Order of two Bloch levels at Γ in a simple cubic lattice with space group P4₃32

A particle in the infinite continuum has H = −∇² + V, with

V = −0.8 C₁ + 0.6 C₂
C₁ = sin(x + y) + sin(x − y) + cyclic
C₂ = cos 2x sin 2y sin z − sin 2x cos 2y cos z + cyclic

Lengths are in units of a/2π and energies of (2πħ/a)²/2m, for a cube of side a. Reciprocal vectors G = (h, j, l) have integer entries, and |G|² = h² + j² + l².

At Bloch vector k = (0, 0, 0), sector A is even under (x, y, z) → (−x + 3π/2, z + π/2, y + 3π/2), and odd under (x + 3π/2, −z + 3π/2, y + π/2). Sector B is even under (z + π/2, y + 3π/2, −x + 3π/2), and odd under (−x + π, −y, z + π). Bound their lowest levels, E_A and E_B, and Δ = E_B − E_A. “+ cyclic” adds the two images, under x → y → z → x, of all the terms before it in its sum.

Bounds are rounded outwards (lower ones down, upper ones up), and each term in a sum's upper bound is rounded up. Percentages and bounds on Δ come from the printed numbers.

Term by term V ≥ −(0.8×6 + 0.6×6) = −8.4, and subdividing the cell proves V ≥ v = −2.82.

Sector A has symmetrized waves of kinetic energy 1, 2, 2, …, of which 13 are needed.

function | kinetic energy t | mean square
f₁ = sin y + cos z | 1 | 1
f₂ = cos x sin y sin z + sin x cos y cos z | 3 | 1/4
f₃ = sin x sin 2y + cos x sin 2z | 5 | 1/2
f₄ = cos 2y cos z − sin y cos 2z | 5 | 1/2
f₅ = sin 2x sin y cos z | 6 | 1/8
f₆ = sin x cos 2y sin z − cos x cos y cos 2z | 6 | 1/4
f₇ = cos x sin 2y cos z + sin x sin y sin 2z | 6 | 1/4
f₈ = sin 2x cos 2y − sin 2x cos 2z | 8 | 1/2
f₉ = sin 2x cos 2y cos 2z | 12 | 1/8
f₁₀ = sin 2x sin 3y cos z − sin 2x sin y cos 3z | 14 | 1/4
f₁₁ = cos 2x cos 3y sin z + cos 2x cos y sin 3z | 14 | 1/4
f₁₂ = cos x cos 3y cos 2z + sin x cos 2y sin 3z | 14 | 1/4
f₁₃ = sin x sin 3y sin 2z − cos x sin 2y cos 3z | 14 | 1/4

C₁f₁ = f₁ + 2 f₂ + f₃ − f₄
C₂f₁ = f₅ + (1/2) f₆ − (1/2) f₇ − (1/2) f₈ − f₉ − (1/2) f₁₀ − (1/2) f₁₁ + (1/2) f₁₂ + (1/2) f₁₃
Vf₁ = −0.8 f₁ − 1.6 f₂ − 0.8 f₃ + 0.8 f₄ + 0.6 f₅ + 0.3 f₆ − 0.3 f₇ − 0.3 f₈ − 0.6 f₉ − 0.3 f₁₀ − 0.3 f₁₁ + 0.3 f₁₂ + 0.3 f₁₃

So f₁ has energy θ = 1 − 0.8 = 0.2, and squared couplings (after normalization) w₂ = 1.6²/4 = 0.64, w₃ = 0.8²/2 = 0.32, w₄ = 0.8²/2 = 0.32, w₅ = 0.6²/8 = 0.045, w₆ = 0.3²/4 = 0.0225, w₇ = 0.3²/4 = 0.0225, w₈ = 0.3²/2 = 0.045, w₉ = 0.6²/8 = 0.045, w₁₀ = 0.3²/4 = 0.0225, w₁₁ = 0.3²/4 = 0.0225, w₁₂ = 0.3²/4 = 0.0225 and w₁₃ = 0.3²/4 = 0.0225. W = V − v is nonnegative with mean 2.02 in f₁, so Cauchy–Schwarz gives W ≥ |Wf₁⟩⟨Wf₁|/⟨f₁, Wf₁⟩ (Aronszajn). This rank-one term lifts the lowest level of −∇² + v from −1.82 to at least E, for any E between that and the next level, −0.82, at which Σ w/(t + v − E) ≤ 2.02²/(E + 1.82) − 2.02. At E = −0.83 the left side is 0.64/1.01 + 0.64/3.01 + 0.09/4.01 + 0.045/6.01 + 0.045/10.01 + 0.09/12.01 ≤ 0.634 + 0.213 + 0.023 + 0.008 + 0.005 + 0.008 = 0.891 and the right is at least 2.101, so E_A ≥ −0.83. V averages 0 in f₂, so f₁ + u f₂ has energy (0.2 − 0.8 u + 0.75 u²)/(1 + 0.25 u²), and u = 0.53 gives E_A ≤ −0.01.

Sector B starts at t = 1, 2, 3, …, of which 13 are needed.

function | t | mean square
g₁ = cos x − sin z | 1 | 1
g₂ = cos x sin y cos z − sin x cos y sin z | 3 | 1/4
g₃ = sin 2x cos y − sin y sin 2z | 5 | 1/2
g₄ = cos 2x sin z + cos x cos 2z | 5 | 1/2
g₅ = cos 2x cos y cos z + sin x sin y cos 2z | 6 | 1/4
g₆ = sin 2x sin y sin z − cos x cos y sin 2z | 6 | 1/4
g₇ = sin x cos 2y cos z | 6 | 1/8
g₈ = cos 2x sin 2y + sin 2y cos 2z | 8 | 1/2
g₉ = sin 2x cos 2y sin 2z | 12 | 1/8
g₁₀ = cos 3x sin 2y sin z + cos x sin 2y sin 3z | 14 | 1/4
g₁₁ = sin 3x cos 2y cos z − sin x cos 2y cos 3z | 14 | 1/4
g₁₂ = sin 3x sin y cos 2z − cos 2x cos y cos 3z | 14 | 1/4
g₁₃ = cos 3x cos y sin 2z + sin 2x sin y sin 3z | 14 | 1/4

C₁g₁ = −g₁ + 2 g₂ + g₃ + g₄
C₂g₁ = (1/2) g₅ + (1/2) g₆ − g₇ − (1/2) g₈ + g₉ + (1/2) g₁₀ − (1/2) g₁₁ + (1/2) g₁₂ − (1/2) g₁₃
Vg₁ = 0.8 g₁ − 1.6 g₂ − 0.8 g₃ − 0.8 g₄ + 0.3 g₅ + 0.3 g₆ − 0.6 g₇ − 0.3 g₈ + 0.6 g₉ + 0.3 g₁₀ − 0.3 g₁₁ + 0.3 g₁₂ − 0.3 g₁₃

Here θ = 1 + 0.8 = 1.8, and w₂ = 1.6²/4 = 0.64, w₃ = 0.8²/2 = 0.32, w₄ = 0.8²/2 = 0.32, w₅ = 0.3²/4 = 0.0225, w₆ = 0.3²/4 = 0.0225, w₇ = 0.6²/8 = 0.045, w₈ = 0.3²/2 = 0.045, w₉ = 0.6²/8 = 0.045, w₁₀ = 0.3²/4 = 0.0225, w₁₁ = 0.3²/4 = 0.0225, w₁₂ = 0.3²/4 = 0.0225 and w₁₃ = 0.3²/4 = 0.0225. Now W has mean 3.62, and E = −0.83 lies between −1.82 and −0.82. The sum is 0.64/1.01 + 0.64/3.01 + 0.09/4.01 + 0.045/6.01 + 0.045/10.01 + 0.09/12.01 ≤ 0.634 + 0.213 + 0.023 + 0.008 + 0.005 + 0.008 = 0.891, against 3.62²/0.99 − 3.62 ≥ 9.616, so E_B ≥ −0.83. V averages 0 in g₂, so g₁ + u g₂ has energy (1.8 − 0.8 u + 0.75 u²)/(1 + 0.25 u²), and u = 1 gives E_B ≤ 1.40.

So far −0.82 ≤ Δ ≤ 2.23, which leaves the order open. Now let P project on a sector's n functions of least kinetic energy, listed above or not. Ritz's upper bound ignores the rest. Schur's lower bound keeps the couplings to them, but lowers V to −2.82 among them. Aronszajn's lowers W = V + 2.82 ≥ 0 to WP(PWP)⁻¹PW, and also bounds the second level, which Temple's inequality needs.

sector | n | Ritz (upper) | Schur | Aronszajn | Temple | (upper − best lower)/splitting | time
A | 1 | 0.20 | −0.83 | −0.83 | no bound | 80% | 4 ms
A | 3 | 0.20 | −0.76 | −0.55 | −8.76 | 58% | 4 ms
A | 8 | −0.141 | −0.202 | −0.197 | −0.647 | 4.3% | 5 ms
A | 20 | −0.168 | −0.187 | −0.186 | −0.404 | 1.4% | 7 ms
A | 44 | −0.18236 | −0.18303 | −0.18301 | −0.19883 | 0.050% | 12 ms
A | 102 | −0.1829371 | −0.1829450 | −0.1829448 | −0.1832652 | 0.00060% | 33 ms
B | 1 | 1.80 | −0.83 | −0.83 | no bound | 204% | 4 ms
B | 3 | 1.39 | 0.71 | 0.84 | −5.59 | 43% | 4 ms
B | 9 | 1.155 | 1.081 | 1.087 | 0.441 | 5.3% | 5 ms
B | 20 | 1.118 | 1.102 | 1.103 | 0.877 | 1.2% | 7 ms
B | 44 | 1.1067 | 1.1055 | 1.1055 | 1.0739 | 0.093% | 12 ms
B | 98 | 1.105682 | 1.105666 | 1.105666 | 1.104921 | 0.0012% | 33 ms

Hence 1.2886031 ≤ Δ ≤ 1.2886268, and A is lower. Among all the levels at this k (uncertified), E_A is shared by bands 2 to 4 and E_B is shared by bands 8 to 10.

First-order perturbation theory gives Δ = 1.6. Second order gives 0.2 − 0.64/2 − 0.64/4 − 0.09/5 − 0.045/7 − 0.045/11 − 0.09/13 ≈ −0.315 for A, which is provably too low, by about 10% of |Δ|. For B it gives 1.8 − 0.64/2 − 0.64/4 − 0.09/5 − 0.045/7 − 0.045/11 − 0.09/13 ≈ 1.285, which is provably too high, by about 14% of |Δ|.

Against E_B ≈ 1.1057, at n = 9 the Ritz value, 1.1547, is 0.0490 too high and the Schur bound, 1.0815, is 0.0242 too low. The omitted part of the state has mean kinetic energy 9.7 and mean potential −0.3 (uncertified), where the bound assumes −2.82. Giving every omitted function the least of their kinetic energies, 8, makes the Schur bound 1.0466, which multiplies its error by 2.4. Using the floor −8.4 instead makes the Schur bound −0.5575, which multiplies its error by 69.